Building Bazley's bound for ¹Σ⁺, ³Σ⁺ and ³Π in LiHeH₂⁵⁺ (line, R = 2.5 bohr)

Two electrons move in the continuum around fixed nuclei: He, Li, H(1) and H(2) lie on a line in that order, with spacing R, where R = 2.5. In atomic units Ĥ = h₁ + h₂ + 1/r₁₂, with h = −∇²/2 − 2/r_He − 3/r_Li − 1/r_H(1) − 1/r_H(2). Energies omit the nuclear repulsion, 1/2.5 + 3/2.5 + 6/2.5 + 2/5 + 3/5 + 2/7.5 ≈ 5.267. The point group is C∞v, of whose rotations about the z axis only multiples of 45° are used to sort the states. In each of the sectors ¹Σ⁺ (totally symmetric), ³Σ⁺ and ³Π (transforming like x), the levels are E₀ ≤ E₁ ≤ …, with each multiplet counted once. Which configurations carry the lower bound on E₀?

Bounds are rounded outwards (lower ones down, upper ones up). Gaps and percentages come from the printed numbers.

The states of h below −1.14 are counted by the eigenvalues above 1 of its Birman–Schwinger kernel. Expanding that in 2024 Sturmians, with a bound on the rest, shows that eigenvalue number 25 is at most 0.967, so there are only 24: 10×σ + 5×π + 2×δ. Gaussian orbitals |i⟩ approximate those, and 2×π + 4×σ more, marked °, allow for correlation. Bounds on their residuals prove h ≥ Σ eᵢ|i⟩⟨i| − 1.14(1 − P), where P projects on all 32. These are the main ones used below, with their radius about the centre of charge, their mean inverse distance from each kind of centre (which shows where they sit) and their e:

orbital | √⟨r²⟩ | ⟨1/r_He⟩ | ⟨1/r_Li⟩ | ⟨1/r_H(1)⟩ | ⟨1/r_H(2)⟩ | e
1σ | 0.683 | 0.40 | 3.00 | 0.40 | 0.20 | −5.903
2σ | 2.82 | 1.93 | 0.45 | 0.21 | 0.14 | −3.578
3σ | 1.88 | 0.30 | 0.66 | 0.87 | 0.29 | −2.632
1π | 1.76 | 0.40 | 0.80 | 0.35 | 0.19 | −2.427
4σ | 2.2 | 0.71 | 0.83 | 0.32 | 0.18 | −2.392
5σ | 2.8 | 0.25 | 0.54 | 0.76 | 0.45 | −2.035
2π | 2.8 | 0.52 | 0.45 | 0.31 | 0.18 | −1.825
6σ | 4.0 | 0.27 | 0.32 | 0.45 | 0.71 | −1.699
7σ | 4.0 | 0.49 | 0.34 | 0.32 | 0.31 | −1.567
3π | 3.2 | 0.30 | 0.43 | 0.41 | 0.26 | −1.552
4π | 3.5 | 0.32 | 0.35 | 0.29 | 0.20 | −1.318
9σ | 4.1 | 0.45 | 0.41 | 0.20 | 0.14 | −1.275
6π° | 2.8 | 0.70 | 0.74 | 0.29 | 0.18 | −0.910
7π° | 2.4 | 0.50 | 1.07 | 0.32 | 0.18 | −0.640
13σ° | 2.2 | 0.61 | 1.42 | 0.60 | 0.23 | −0.443
14σ° | 2.2 | 0.42 | 2.41 | 0.49 | 0.20 | −0.322

Without repulsion a configuration has its bare energy, the sum of its e. A state with an electron outside P is only known to lie above −5.903 − 1.14 = −7.043, a ceiling on every bound from these orbitals. Bazley's projection restores part of the repulsion: by Cauchy–Schwarz, 1/r₁₂ is at least the operator that is (Q r₁₂ Q)⁻¹ on a set Q of configurations and 0 elsewhere, so that replacement lowers every level. A bound is set either by an eigenvalue of the matrix inside Q or by something left outside. Q starts from the lowest configuration. Each later step adds the lowest one outside if that holds the bound down, and otherwise the one that gains most at that step. The first few give a certificate: with their bare energies D on a diagonal and a rounded matrix M ≥ Q r₁₂ Q, completing squares in D + M⁻¹ − x leaves as many negative ones as there are eigenvalues below x. That is done with the exact M⁻¹ and shown rounded, without terms under 0.0005, and rounding M and x can leave it a little below the table's row for the same configurations. The conclusions use each table's last row, and not these short certificates.

¹Σ⁺ has 14·15/2 (σ⊗σ) + 7·8/2 (π⊗π) + 2·3/2 (δ⊗δ) = 136 configurations. From above, 256 correlated Gaussians give −10.0854, which leaves 1.7206 to recover from bare (1σ)².

added to Q | its bare energy | bound set by | E₀ ≥ | recovered
(1σ)² | −5.903 − 5.903 = −11.806 | Q's matrix | −10.436 | 79.6%
1σ 4σ | −5.903 − 2.392 = −8.295 | Q's matrix | −10.409 | 81.2%
1σ 14σ° | −5.903 − 0.322 = −6.225 | Q's matrix | −10.380 | 82.9%
1σ 9σ | −5.903 − 1.275 = −7.178 | Q's matrix | −10.361 | 84.0%
1σ 5σ | −5.903 − 2.035 = −7.938 | Q's matrix | −10.351 | 84.6%
1σ 7σ | −5.903 − 1.567 = −7.470 | Q's matrix | −10.343 | 85.0%
1σ 13σ° | −5.903 − 0.443 = −6.346 | Q's matrix | −10.335 | 85.5%
all 136 |  | Q's matrix | −10.236 | 91.2%

For the first three, with x = −10.383:

rows of M | rows of M⁻¹, to four decimals | diagonal of D + M⁻¹ − x
0.731  −0.182  −0.140 | 1.4388  0.1672  0.1525 | 0.0158
−0.182  1.856  −0.318 | 0.1672  0.5764  0.1238 | 2.6644
−0.140  −0.318  1.670 | 0.1525  0.1238  0.6352 | 4.7932

The quadratic form is about 4.793(v₃ + 0.032v₁ + 0.026v₂)² + 2.661(v₂ + 0.061v₁)² + 0.0010v₁². Outside Q nothing is below 1σ 2σ at −9.481, so E₀ ≥ −10.383, against the table's −10.380.

³Σ⁺ has 14·13/2 (σ⊗σ) + 7·6/2 (π⊗π) + 2·1/2 (δ⊗δ) = 113 configurations. From above, 256 correlated Gaussians give −9.0498, which leaves 0.4312 to recover from bare 1σ 2σ.

added to Q | its bare energy | bound set by | E₀ ≥ | recovered
1σ 2σ | −5.903 − 3.578 = −9.481 | Q's matrix | −9.078 | 93.5%
1σ 4σ | −5.903 − 2.392 = −8.295 | Q's matrix | −9.072 | 94.9%
1σ 7σ | −5.903 − 1.567 = −7.470 | Q's matrix | −9.071 | 95.1%
1σ 6σ | −5.903 − 1.699 = −7.602 | Q's matrix | −9.069 | 95.5%
2σ 3σ | −3.578 − 2.632 = −6.210 | Q's matrix | −9.068 | 95.8%
2σ 4σ | −3.578 − 2.392 = −5.970 | Q's matrix | −9.067 | 96.0%
2σ 5σ | −3.578 − 2.035 = −5.613 | Q's matrix | −9.066 | 96.2%
all 113 |  | Q's matrix | −9.059 | 97.9%

For the first three, with x = −9.072:

rows of M | rows of M⁻¹, to four decimals | diagonal of D + M⁻¹ − x
2.478  −0.321  −0.196 | 0.4143  0.0696  0.0219 | 0.0053
−0.321  1.915  −0.011 | 0.0696  0.5339  0.0052 | 1.3109
−0.196  −0.011  3.747 | 0.0219  0.0052  0.2680 | 1.8700

The quadratic form is about 1.870(v₃ + 0.012v₁ + 0.003v₂)² + 1.311(v₂ + 0.053v₁)² + 0.0014v₁². Outside Q nothing is below 1σ 3σ at −8.535, so E₀ ≥ −9.072, against the table's −9.071.

³Π has 14·7 (σ⊗π) + 7·2 (π⊗δ) = 112 configurations. From above, 256 correlated Gaussians give −7.6787, which leaves 0.6513 to recover from bare 1σ 1π.

added to Q | its bare energy | bound set by | E₀ ≥ | recovered
1σ 1π | −5.903 − 2.427 = −8.330 | Q's matrix | −7.737 | 91.0%
1σ 3π | −5.903 − 1.552 = −7.455 | 1σ 2π | −7.728 | 92.4%
1σ 2π | −5.903 − 1.825 = −7.728 | Q's matrix | −7.727 | 92.6%
1σ 7π° | −5.903 − 0.640 = −6.543 | Q's matrix | −7.721 | 93.5%
1σ 4π | −5.903 − 1.318 = −7.221 | Q's matrix | −7.715 | 94.4%
1σ 6π° | −5.903 − 0.910 = −6.813 | Q's matrix | −7.712 | 94.9%
1π 4σ | −2.427 − 2.392 = −4.819 | Q's matrix | −7.710 | 95.2%
all 112 |  | Q's matrix | −7.693 | 97.8%

For the first three, with x = −7.727:

rows of M | rows of M⁻¹, to four decimals | diagonal of D + M⁻¹ − x
1.685  −0.441  −0.183 | 0.6210  0.0875  0.0429 | 0.0180
−0.441  3.121  0.019 | 0.0875  0.3328  0.0037 | 0.6048
−0.183  0.019  2.611 | 0.0429  0.0037  0.3860 | 0.3850

The quadratic form is about 0.605(v₂ + 0.145v₁ + 0.006v₃)² + 0.385(v₃ + 0.110v₁)² + 0.0007v₁². Outside Q nothing is below 1σ 4π at −7.221, so E₀ ≥ −7.727.

Taking out of the full Q every configuration with an orbital of one symmetry lowers the bounds by:

orbitals | ¹Σ⁺ | ³Σ⁺ | ³Π
σ | 1.570 (to bare (1σ)²) | 0.422 (to bare 1σ 2σ) | 0.637 (to bare 1σ 1π)
π | 0.033 | 0.001 | 0.637 (to bare 1σ 1π)
δ | under 0.001 | under 0.001 | 0.003

The full bounds took 29 s. In the vector that attains each (uncertified), the slack comes from the projected repulsion and from replacing h by e. Those two parts reach from the unrounded bound up to that vector's own true energy, and so need not add up to the gap to the Gaussians' upper bound. That gap is also given relative to the ionization energy (the ion's ground energy, from a separate trial function, less this level's upper bound: −5.901 + 10.085 = 4.184 for ¹Σ⁺, −5.901 + 9.049 = 3.148 for ³Σ⁺, −5.901 + 7.678 = 1.777 for ³Π).

sector | leading weights | true − projected repulsion | ⟨h₁ + h₂⟩ − bare | gap
¹Σ⁺ | (1σ)² 0.979, 1σ 4σ 0.0075 | 1.6447 − 1.4871 = 0.1576 | 0.0136 | 0.1506 (3.6%)
³Σ⁺ | 1σ 2σ 0.994, 1σ 4σ 0.0033, 1σ 3σ 0.00093 | 0.4189 − 0.4150 = 0.0039 | 0.0059 | 0.0092 (0.29%)
³Π | 1σ 1π 0.939, 1σ 3π 0.033, 1σ 2π 0.017 | 0.5938 − 0.5816 = 0.0122 | 0.0079 | 0.0143 (0.80%)